Sums of squares for a spin-½ chain with XXZ, ZXX, YY and Z terms

Each site n ∈ ℤ has a spin ½, with Pauli matrices Xₙ, Yₙ, Zₙ, and

H = Σₙ [XₙXₙ₊₁Zₙ₊₂ + ZₙXₙ₊₁Xₙ₊₂ − YₙYₙ₊₁ − Zₙ].

Bound the ground-state energy per site, e, by writing H as a constant plus squares.

Bounds are rounded outwards (lower ones down, upper ones up). Gaps come from the printed numbers.

Term by term, e ≥ −4. Anticommuting terms do better, with a term shared among its translates where that helps: (Z₁X₂X₃ − Y₃Y₄ − Z₃)² = 3 and ((1/3)X₁X₂Z₃ + (1/3)X₂X₃Z₄ + (1/3)X₃X₄Z₅)² = 1/3, so e ≥ −√3 − √(1/3) ≥ −2.310.

A square A†A has a nonnegative mean, and a Pauli string's lies in [−1, 1]. Write ≃ for equality once summed over translates.
A = 11 − 5Z₃ + X₂X₃ − 6Y₃Y₄ + 2X₁X₂Z₃ + 6Z₁X₂X₃ has A†A = 223 + 12Z₁ − 110Z₃ − 20X₁X₂ + 22X₂X₃ − 132Y₃Y₄ + 24Y₁Y₃ + 44X₁X₂Z₃ + 132Z₁X₂X₃ ≃ 223 − 98Z₁ + 2X₁X₂ − 132Y₁Y₂ + 24Y₁Y₃ + 44X₁X₂Z₃ + 132Z₁X₂X₃.
B = 7 − 3Z₃ − 2Y₁Y₃ + X₁X₂Z₃ + 4X₂X₃Z₄ + 4X₃X₄Z₅ has B†B = 95 − 42Z₃ − 6X₁X₂ − 28Y₁Y₃ + 14X₁X₂Z₃ − 4Z₁X₂X₃ + 56X₂X₃Z₄ + 56X₃X₄Z₅ ≃ 95 − 42Z₁ − 6X₁X₂ − 28Y₁Y₃ + 126X₁X₂Z₃ − 4Z₁X₂X₃.
The summand of H is then ≃ 0.00758 A†A + 0.0053 B†B − 2.19384 − 0.03456 Z₁ + 0.01664 X₁X₂ + 0.00056 Y₁Y₂ − 0.03352 Y₁Y₃ − 0.00132 X₁X₂Z₃ + 0.02064 Z₁X₂X₃, so e ≥ −2.30108, after subtracting the sizes of the leftover strings.

Matrix-product states of bond dimension χ give e ≤ −2.029 (χ = 2), −2.086 (χ = 4), −2.089 (χ = 8) and −2.090 (χ = 16 to 32). From its unrounded means, the best has ⟨A†A⟩ = 14 and ⟨B†B⟩ = 8.22. With their weights these contribute 0.106 + 0.044 = 0.150 to its excess of about 0.211 over −2.30108, and the leftover strings the rest. The best product state found has −1.414, which puts the correlation energy at about 0.676. Gaps to −2.090 below are fractions of that.

A semidefinite program finds the best squares built from all strings, of limited length, in a window of sites, with leftover terms of H bounded by their size:

most factors | most sites spanned | window | strings | e ≥ | gap | time
1 | 1 | 4 | 13 | −3.332 | 184% | 0.02 s
1 | 1 | 12 | 37 | −3.311 | 181% | 0.02 s
2 | 2 | 4 | 40 | −2.328 | 35% | 0.02 s
2 | 2 | 10 | 112 | −2.184 | 14% | 0.1 s
2 | 3 | 6 | 100 | −2.154 | 9.5% | 0.1 s
3 | 3 | 4 | 112 | −2.193 | 15% | 0.08 s
3 | 3 | 6 | 208 | −2.141 | 7.5% | 0.5 s
2 | 3 | 10 | 184 | −2.126 | 5.3% | 0.5 s
3 | 3 | 8 | 304 | −2.102 | 1.8% | 3 s
3 | 4 | 6 | 397 | −2.141 | 7.5% | 2 s

So −2.102 ≤ e ≤ −2.090. The lower bound comes from the row (3, 3, 8), by a separate certificate that is not printed. The row (2, 3, 10) falls from −2.126 to −2.144 when the squares may not use Xₙ anywhere, −2.137 without Yₙ, −2.136 without XₙXₙ₊₁, −2.135 without ZₙXₙ₊₁, −2.135 without ZₙYₙ₊₁, −2.135 without YₙZₙ₊₁, −2.132 without XₙYₙ₊₁ and −2.132 without YₙXₙ₊₁. Other strings, which it uses no more than these, were not tested.

uncertified mean | best row's optimum | trial state
XₙXₙ₊₁Zₙ₊₂ | −0.464 | −0.452
ZₙXₙ₊₁Xₙ₊₂ | −0.464 | −0.452
YₙYₙ₊₁ | 0.575 | 0.560
Zₙ | 0.599 | 0.625
XₙXₙ₊₁ | −0.379 | −0.396
YₙYₙ₊₂ | 0.298 | 0.276